A renormalized lower bound for the XY chain in a transverse field

Each site n ∈ ℤ has a spin ½, with Pauli matrices Xₙ, Yₙ, Zₙ, and

H = Σₙ [−XₙXₙ₊₁ − 0.75 YₙYₙ₊₁ − 0.25 Zₙ].

Bound the ground-state energy per site, e, by consistent marginals that a matrix-product tensor compresses.

Bounds are rounded outwards (lower ones down, upper ones up). Gaps come from the printed numbers.

Take the matrix-product state with A(↑) = [[7, 3], [−3, 2]] and A(↓) = [[−6, 3], [−3, −1]]. On the entries 11, 12, 22 of a symmetric M, its transfer map M → ΣAMAᵀ is [[85, 6, 18], [−3, 2, 3], [18, −6, 5]], with leading eigenvalue 88.74. Contracting with the left and right fixed points [[0.822, 0.022], [0.022, 0.178]] and [[0.822, −0.022], [−0.022, 0.178]] (shown rounded) gives ⟨XₙXₙ₊₁⟩ = 0.81819, ⟨YₙYₙ₊₁⟩ = 0.41005 and ⟨Zₙ⟩ = 0.09824, so e ≤ −1.1502. Bond dimension χ = 48 gives e ≤ −1.15764. The best product state found has −1.01563, which puts the correlation energy at about 0.14201. Gaps to −1.15764, in brackets below, are fractions of that.

Minimizing the energy over density matrices of a window whose left and right marginals agree gives e ≥ −1.75001 on 2 sites (417%), −1.275 on 3 (83%), −1.251 on 4 (66%), −1.203 on 5 (32%), −1.188 on 6 (21%), −1.180 on 7 (16%) and −1.171 on 8 (9.4%), the last in 14 s.

Beyond six sites, keep only ω = (1⊗W⊗1)ρ(1⊗W⊗1)ᵀ, of side 4χ², where W sends the inner spins to the product of their matrices: ↑↑ → [[40, 27], [−27, −5]], ↑↓ → [[−51, 18], [12, −11]], ↓↑ → [[−51, −12], [−18, −11]], ↓↓ → [[27, −21], [21, −8]], and so on. If R and L multiply in one more spin's matrix on the right and on the left, the next length's ω′ ⪰ 0 has tr_right ω′ = (1⊗R)ω(1⊗R)ᵀ and tr_left ω′ = (L⊗1)ω(L⊗1)ᵀ. The state is also averaged over the rotation by π about z, which the six-site ρ must respect. The true state meets all these conditions whatever the tensor, so each entry below is a lower bound on e. A column ends when it stalls, closes the gap or reaches a preset length.

sites | side of ρ | the tensor above | a χ = 3 tensor with energy −1.15684 | a χ = 4 tensor with energy −1.15737
8 | 256 | −1.172 (10%), 0.2 s | −1.171 (9.4%), 0.6 s | −1.171 (9.4%), 3 s
12 | 4096 | −1.1670 (6.6%), 0.4 s | −1.1620 (3.1%), 1 s | −1.1616 (2.8%), 15 s
16 | 65536 | −1.1667 (6.4%), 0.5 s | −1.1601 (1.7%), 3 s | −1.1594 (1.2%), 26 s
24 | 2²⁴ | −1.1667 (6.4%), 0.9 s | −1.1594 (1.2%), 5 s | −1.15844 (0.56%), 58 s
32 | 2³² | not run | −1.1594 (1.2%), 8 s | not run

Compression leaves a gap of 0.00080 at best in this table, 17 times smaller than the 0.01336 of eight full sites. A random χ = 2 tensor gives −1.175 (12%) on 12 sites. Altogether −1.15844 ≤ e ≤ −1.15764. The lower bound comes from the table's entry for 24 sites and χ = 4, and the upper from the state with χ = 48, by separate certificates that are not printed.

uncertified mean | optimum on 24 sites, χ = 4 | a trial state of large χ
XₙXₙ₊₁ | 0.8266 | 0.8318
YₙYₙ₊₁ | 0.4129 | 0.4046
Zₙ | 0.0889 | 0.0895